A one-dimensional cluster A₂B₂C with contact forces

The real line holds two bosons A of mass 1, two bosons B of mass 2 and one particle C of mass 2. H = Σpᵢ²/2mᵢ + Σgᵢⱼδ(xᵢ − xⱼ) over ten pairs (ħ = 1), where g(AA) = −1, g(AB) = −4, g(AC) = −4, g(BB) = −1 and g(BC) = 1. Is A₂B₂C stable, and where is the bottom E of its spectrum?

Decimal bounds, including those on the margin of stability, are rounded outwards (lower ones down, upper ones up). Percentages come from the printed bounds.

A pair of reduced mass μ has the cusp exp(−κ|x|), with κ = −μg: κ(AA) = 1 × 1/2 = 1/2, κ(AB) = 4 × 2/3 = 8/3, κ(AC) = 4 × 2/3 = 8/3, κ(BB) = 1 × 1 = 1 and κ(BC) = −1 × 1 = −1. So A₂ is bound at −½ × 1/2 × 1 = −1/4, AB is bound at −½ × 8/3 × 4 = −16/3, AC is bound at −½ × 8/3 × 4 = −16/3 and B₂ is bound at −½ × 1 × 1 = −1/2.

Hall–Post: the internal kinetic energy is the sum of the pairs' relative ones with weights (mᵢ + mⱼ)/8, and each weight divides that pair's energy. Dropping the BC repulsion leaves E ≥ −(1/4)/(1/4) − 4 × (16/3)/(3/8) − 2 × (16/3)/(3/8) − (1/2)/(1/2) = −262/3 ≥ −87.3334.

Barta: E is at least the least Hψ/ψ of any positive ψ. The product ψ of the ten cusps cancels every δ, and decays in each gap at the rate a = Σκ of the pairs spanning it. With vᵢ = −∂ᵢ ln ψ/mᵢ, the 16 orderings up to reflection have
ordering | a | v | Hψ/ψ = −Σ½mv² | probability, rounded to sum to 1
AABBC | 17/2, 16, 32/3, 10/3 | −17/2, −15/2, 8/3, 11/3, 5/3 | −1051/12 | 0.0319
AABCB | 17/2, 16, 32/3, 16/3 | −17/2, −15/2, 8/3, 8/3, 8/3 | −1027/12 | 0.0199
AACBB | 17/2, 16, 26/3, 16/3 | −17/2, −15/2, 11/3, 5/3, 8/3 | −1051/12 | 0.0246
ABABC | 17/2, 17/2, 32/3, 10/3 | −17/2, 0, −13/6, 11/3, 5/3 | −1969/36 | 0.0601
ABACB | 17/2, 17/2, 32/3, 16/3 | −17/2, 0, −13/6, 8/3, 8/3 | −1897/36 | 0.0376
ABBAC | 17/2, 17/2, 13/2, 10/3 | −17/2, 0, 1, 19/6, 5/3 | −539/12 | 0.0986
ABBCA | 17/2, 17/2, 13/2, 17/2 | −17/2, 0, 1, −1, 17/2 | −297/4 | 0.0387
ABCAB | 17/2, 17/2, 17/2, 16/3 | −17/2, 0, 0, 19/6, 8/3 | −193/4 | 0.0471
ABCBA | 17/2, 17/2, 17/2, 17/2 | −17/2, 0, 0, 0, 17/2 | −289/4 | 0.0148
ACABB | 17/2, 13/2, 26/3, 16/3 | −17/2, 1, −13/6, 5/3, 8/3 | −1777/36 | 0.0604
ACBAB | 17/2, 13/2, 17/2, 16/3 | −17/2, 1, −1, 19/6, 8/3 | −201/4 | 0.0616
BAABC | 16/3, 17/2, 32/3, 10/3 | −8/3, −19/6, −13/6, 11/3, 5/3 | −1105/36 | 0.0958
BAACB | 16/3, 17/2, 32/3, 16/3 | −8/3, −19/6, −13/6, 8/3, 8/3 | −1033/36 | 0.0599
BABAC | 16/3, 17/2, 13/2, 10/3 | −8/3, −19/6, 1, 19/6, 5/3 | −251/12 | 0.1572
BACAB | 16/3, 17/2, 17/2, 16/3 | −8/3, −19/6, 0, 19/6, 8/3 | −97/4 | 0.0376
BBAAC | 16/3, 26/3, 13/2, 10/3 | −8/3, −5/3, 13/6, 19/6, 5/3 | −721/36 | 0.1542
The least value, in AABBC and AACBB, proves E ≥ −1051/12 ≥ −87.5834. The probabilities go as 1/Πa, halved for ABCBA and BACAB with no separate mirror image, and averaging with their unrounded values gives E ≤ −40.5923.

The v need not be a gradient. Squaring ∂ᵢ + mᵢvᵢ proves E ≥ −max Σ½mv² whenever the separation speeds of two neighbours, before and after their exchange, add up to at least −2g: 2 for AA, 8 for AB, 8 for AC, 2 for BB and −2 for BC. The optimum rounds to this, with v reversed and negated in mirror images.
ordering | v | Σ½mv²
AABBC | −6.35, −5.35, 1.83, 2.83, 1.19 | 47.2464
AABCB | −6.43, −5.43, 2.22, 2.04, 1.68 | 47.3273
AACBB | −6.34, −5.34, 2.82, 1, 2 | 47.308
ABABC | −7.26, −1.68, −0.86, 3.71, 2.01 | 47.3502
ABACB | −7.43, −1.49, −1.14, 3.04, 2.74 | 47.22155
ABBAC | −7.46, −1.22, −0.22, 3.21, 3.57 | 47.25955
ABBCA | −6.75, −0.06, 0.94, −0.88, 6.76 | 47.29165
ABCAB | −7.34, −0.73, −0.92, 2.9, 3.85 | 47.3446
ABCBA | −6.87, 0.18, 0, −0.18, 6.87 | 47.2617
ACABB | −7.58, −1.16, −1.32, 2.31, 3.31 | 47.2372
ACBAB | −7.11, 0.06, −1.75, 2.62, 3.93 | 47.21925
BAABC | −4.68, −2.26, −1.26, 4.03, 2.39 | 47.203
BAACB | −4.58, −2.52, −1.52, 3.49, 3.13 | 47.2838
BABAC | −4.66, −2.9, 0.48, 3.19, 4.02 | 47.39945
BACAB | −4.38, −2.99, 0, 2.99, 4.38 | 47.3089
BBAAC | −3.83, −2.83, 1.79, 2.79, 4.37 | 47.2688
In ABBCA, for instance, AB has 6.69 + 1.31 = 8 with BABCA, BB has 2 × 1 = 2, BC has −1.82 − 0.18 = −2 with ABCBA and CA has 7.64 + 0.36 = 8 with ABBAC. Hence E ≥ −47.39945.

For an upper bound, let the rate in a gap depend freely on the two groups that it separates: a = 7.5 for A–AB₂C, 7 for B–A₂BC, 5.6 for C–A₂B₂, 14 for A₂–B₂C, 9.8 for AB–ABC, 8.5 for AC–AB₂, 10.5 for B₂–A₂C and 11.6 for BC–A₂B.
ordering | probability | v | Σ½mv² | contacts Σga
AABBC | 0.0472 | −7.5, −6.5, 1.2, 3, 2.8 | 67.53 | −7.5 − 56 − 11.6 + 5.6 = −69.5
AABCB | 0.0378 | −7.5, −6.5, 1.2, 2.3, 3.5 | 68.23 | −7.5 − 56 + 11.6 + 7 = −44.9
AACBB | 0.0417 | −7.5, −6.5, 1.75, 1.75, 3.5 | 67.63 | −7.5 − 56 + 10.5 − 7 = −60
ABABC | 0.0675 | −7.5, −1.15, −1.8, 3, 2.8 | 47.91 | −30 − 39.2 − 46.4 + 5.6 = −110
ABACB | 0.0540 | −7.5, −1.15, −1.8, 2.3, 3.5 | 48.61 | −30 − 39.2 − 46.4 + 7 = −108.6
ABBAC | 0.0921 | −7.5, −1.15, 0.65, 2.9, 2.8 | 41.92 | −30 − 9.8 − 34 − 22.4 = −96.2
ABBCA | 0.0687 | −7.5, −1.15, 0.65, 0.5, 7.5 | 58.25 | −30 − 9.8 + 8.5 − 30 = −61.3
ABCAB | 0.0639 | −7.5, −1.15, 0, 2.8, 3.5 | 45.62 | −30 + 9.8 − 39.2 − 28 = −87.4
ABCBA | 0.0298 | −7.5, −1.15, 0, 1.15, 7.5 | 58.90 | −30 + 9.8 + 9.8 − 30 = −40.4
ACABB | 0.0687 | −7.5, −0.5, −2, 1.75, 3.5 | 45.69 | −30 − 34 − 42 − 7 = −113
ACBAB | 0.0736 | −7.5, −0.5, −0.65, 2.8, 3.5 | 44.97 | −30 + 8.5 − 39.2 − 28 = −88.7
BAABC | 0.0723 | −3.5, −2.8, −1.8, 3, 2.8 | 34.63 | −28 − 9.8 − 46.4 + 5.6 = −78.6
BAACB | 0.0578 | −3.5, −2.8, −1.8, 2.3, 3.5 | 35.33 | −28 − 9.8 − 46.4 + 7 = −77.2
BABAC | 0.0986 | −3.5, −2.8, 0.65, 2.9, 2.8 | 28.64 | −28 − 39.2 − 34 − 22.4 = −123.6
BACAB | 0.0342 | −3.5, −2.8, 0, 2.8, 3.5 | 32.34 | −28 − 39.2 − 39.2 − 28 = −134.4
BBAAC | 0.0921 | −3.5, −1.75, 2, 2.9, 2.8 | 29.36 | −7 − 42 − 8.5 − 22.4 = −79.9
The unrounded entries give E ≤ −44.6018, and sums of 3, 8 and 24 such functions, with identical particles told apart and then symmetrized, give −44.9078, −45.2865 and −45.4509 (2.5 s).

Against E ≤ −45.4509, relative gaps are 92% for Hall–Post, 93% for Barta and 4.0% for the unrounded v, whose bound is −47.2825 (20 ms). Dropping the BC repulsion lowers that to −52.349. Uncertified, the optimum's multipliers (and the trial state) give probability 0.085 (0.092) to ABBAC, 0.069 (0.088) to BABAC and 0.063 (0.079) to BBAAC, the trial state's three likeliest orderings, while ⟨δ⟩ is 3.11 (3.03) for AA, 3.93 (3.82) for AB, 3.69 (3.54) for AC, 3.24 (3.44) for BB and 2.13 (2.54) for BC.

The same bound on the fragments gives thresholds of at least −32.3269 for C + A₂B₂, at least −27.2512 for B + A₂BC, at least −19.4784 for AC + AB₂, at least −19.3591 for A + AB₂C, at least −16.4230 for AB + ABC, at least −13.0429 for B₂ + A₂C, at least −12.5429 for BC + A₂B and at least −0.7501 for A₂ + B₂C. So A₂B₂C is stable, by at least 13.1240, or about 29% of |E|.